A sum of squares for a compass model in a field on an infinite decorated chain of three sites per cell

Each site has a spin ½ with Pauli matrices X, Y, Z, and a string is a product of these. H is the sum of h over all shifts of the site numbers by multiples of 3. Enclose the ground-state energy per cell, e₀, for
  (a) h = −Y₁Y₂ − Z₂Z₃ − X₂X₅ − Z₁ − 2Z₂ − Z₃
  (b) h = 3X₁X₂ + 3Y₂Y₃ + 3Z₂Z₅ − Y₁ − Y₂ − Y₃
  (c) h = −Y₁Y₂ − Z₂Z₃ − X₂X₅ − X₁ − X₂ − X₃

Bounds are rounded outwards (lower ones down, upper ones up). Unless stated otherwise, percentages come from the rounded numbers as printed.

(a) Giving each term its own lowest eigenvalue, e₀ ≥ −7. The aim is to write the energy as a constant plus squares A†A, whose means cannot be negative. H is unchanged by shifts. Average the ground state over them, and write ≃ between operators that then have equal means. In A†A, two strings with real coefficients leave a cross term only if they commute, and a relative factor i reverses that. Take
  A₁ = 3 − 3Z₁ − iX₁Y₂
    A₁†A₁ = 19 − 18Z₁ − 6Y₁Y₂
  A₂ = 10 − 3X₂X₅ − 2Y₄Y₅ − 3Z₅Z₆ − 6Z₅
    A₂² = 158 − 60X₂X₅ − 40Y₄Y₅ − 60Z₅Z₆ − 120Z₅ + 36Z₆ ≃ 158 − 60X₂X₅ − 40Y₁Y₂ − 60Z₂Z₃ − 120Z₂ + 36Z₃
Let W = 10A₁†A₁ + 3A₂², and compare it with the energy term by term:
operator | coefficient in W | in 180h
Y₁Y₂ | 10·(−6) + 3·(−40) = −180 | −180
Z₂Z₃ | 3·(−60) = −180 | −180
X₂X₅ | 3·(−60) = −180 | −180
Z₁ | 10·(−18) = −180 | −180
Z₂ | 3·(−120) = −360 | −360
Z₃ | 3·36 = 108 | −180
1 | 10·19 + 3·158 = 664 | 0
So 180h ≃ W − 664 − 288Z₃. As ⟨W⟩ ≥ 0 and no string's mean exceeds 1 in size, e₀ ≥ (−664 − 288)/180 = −238/45 ≥ −5.2889.

For an upper bound, take the state (unnormalized, with Z = 1 on ↑), repeated every three sites:
  7|↑↑↑⟩ − |↓↓↑⟩ on sites 1, 2 and 3, with ⟨Z₁⟩ = ⟨Z₂⟩ = ⟨Z₂Z₃⟩ = 24/25, ⟨X₂⟩ = 0, ⟨Z₃⟩ = 1, ⟨Y₁Y₂⟩ = 7/25
A term's mean is the product of its parts' means in the blocks. This gives ⟨h⟩ = −7/25 − 24/25 − 24/25 − 2·(24/25) − 1 = −5.12.

Hence −5.2889 ≤ e₀ ≤ −5.12, a gap of 3.3% of the trial energy's depth below the spectrum's mean (at 0). A ring of 12 sites gives −5.206 (uncertified). Of the unrounded lower bound's slack in that ring, in shares rounded to add up, the squares in turn hold 7%, 93%, and the leftover terms 0%.

(b) Term by term, e₀ ≥ −12. Average as before. Take
  A₁ = 3 + 4X₁X₂ + Z₂Z₅ − 3iZ₁X₂
    A₁†A₁ = 35 + 24X₁X₂ + 6Z₂Z₅ − 24Y₁ + 6Z₁Y₂Z₅
  A₂ = 12 + 8Z₂Z₅ + 6X₄X₅ + 9Y₅Y₆ − 3Y₅ + iZ₁X₂
    A₂†A₂ = 335 + 192Z₂Z₅ + 144X₄X₅ + 216Y₅Y₆ − 72Y₅ − 16Z₁Y₂Z₅ − 54Y₆ ≃ 335 + 192Z₂Z₅ + 144X₁X₂ + 216Y₂Y₃ − 72Y₂ − 16Z₁Y₂Z₅ − 54Y₃
Let W = 3A₁†A₁ + A₂†A₂:
operator | in W | in 72h
X₁X₂ | 3·24 + 144 = 216 | 216
Y₂Y₃ | 216 | 216
Z₂Z₅ | 3·6 + 192 = 210 | 216
Y₁ | 3·(−24) = −72 | −72
Y₂ | −72 | −72
Y₃ | −54 | −72
Z₁Y₂Z₅ | 3·6 − 16 = 2 | 0
1 | 3·35 + 335 = 440 | 0
So 72h ≃ W − 440 + 6Z₂Z₅ − 18Y₃ − 2Z₁Y₂Z₅. Thus e₀ ≥ (−440 − 6 − 18 − 2)/72 = −233/36 ≥ −6.4723.

For an upper bound, take these blocks side by side, repeated every six sites:
  −5i|↑↓↑⟩ + 5|↑↓↓⟩ + 2i|↓↑↑⟩ − 2|↓↑↓⟩ + 5|↓↓↑⟩ + 5i|↓↓↓⟩ on sites 1, 2 and 3, with ⟨Y₁⟩ = 25/27, ⟨Y₂⟩ = ⟨X₁X₂⟩ = ⟨Y₂Y₃⟩ = −10/27, ⟨Z₂⟩ = −23/27, ⟨Y₃⟩ = 1
  −2i|↑↑↑⟩ + 2|↑↑↓⟩ − |↑↓↑⟩ − i|↑↓↓⟩ + 2|↓↑↑⟩ + 2i|↓↑↓⟩ on sites 4, 5 and 6, with ⟨Y₄⟩ = 8/9, ⟨Y₅⟩ = ⟨X₄X₅⟩ = ⟨Y₅Y₆⟩ = −4/9, ⟨Z₅⟩ = 7/9, ⟨Y₆⟩ = 1
The terms of h and of its shift by 3 give e₀ ≤ [3·(−10/27) + 3·(−10/27) + 3·(−23/27)·(7/9) − 25/27 + 10/27 − 1 + 3·(−4/9) + 3·(−4/9) + 3·(7/9)·(−23/27) − 8/9 + 4/9 − 1]/2 = −961/162 ≤ −5.9320.

Hence −6.4723 ≤ e₀ ≤ −5.9320, a gap of 9.1% of the trial energy's depth below the spectrum's mean (at 0). A ring of 12 sites gives −6.085. The squares hold 6%, 80%, and the leftover terms 14%.

(c) Term by term, e₀ ≥ −6. Average as before. Take
  A₁ = 3Y₁Y₂ − X₁ + 3iZ₁Y₂
    A₁†A₁ = 19 − 18X₁ − 6Y₁Y₂
  A₂ = 3Z₂Z₃ − X₃ − 3iZ₂Y₃
    A₂†A₂ = 19 − 18X₃ − 6Z₂Z₃
  A₃ = 11 − 3Y₁Y₂ − 3Z₂Z₃ − 4X₂X₅ − 6X₂
    A₃² = 191 − 66Y₁Y₂ − 66Z₂Z₃ − 88X₂X₅ − 132X₂ + 48X₅ ≃ 191 − 66Y₁Y₂ − 66Z₂Z₃ − 88X₂X₅ − 84X₂
Let W = 4A₁†A₁ + 4A₂†A₂ + A₃²:
operator | in W | in 90h
Y₁Y₂ | 4·(−6) − 66 = −90 | −90
Z₂Z₃ | 4·(−6) − 66 = −90 | −90
X₂X₅ | −88 | −90
X₁ | 4·(−18) = −72 | −90
X₂ | −84 | −90
X₃ | 4·(−18) = −72 | −90
1 | 4·19 + 4·19 + 191 = 343 | 0
So 90h ≃ W − 343 − 2X₂X₅ − 18X₁ − 6X₂ − 18X₃. Thus e₀ ≥ (−343 − 2 − 18 − 6 − 18)/90 = −43/10 = −4.3.

For an upper bound, take the state, repeated every three sites:
  4|↑↑↑⟩ + 3|↑↑↓⟩ + 4|↑↓↑⟩ + 5|↑↓↓⟩ + 5|↓↑↑⟩ + 4|↓↑↓⟩ + 3|↓↓↑⟩ + 4|↓↓↓⟩ on sites 1, 2 and 3, with ⟨X₁⟩ = ⟨X₃⟩ = 32/33, ⟨X₂⟩ = 31/33, ⟨Y₁Y₂⟩ = ⟨Z₂Z₃⟩ = 8/33
This gives ⟨h⟩ = −8/33 − 8/33 − (31/33)·(31/33) − 32/33 − 31/33 − 32/33 = −4624/1089 ≤ −4.2460.

Hence −4.3 ≤ e₀ ≤ −4.2460, a gap of 1.3% of the trial energy's depth below the spectrum's mean (at 0). A ring of 12 sites gives −4.247. The squares hold 8%, 8%, 48%, and the leftover terms 36%.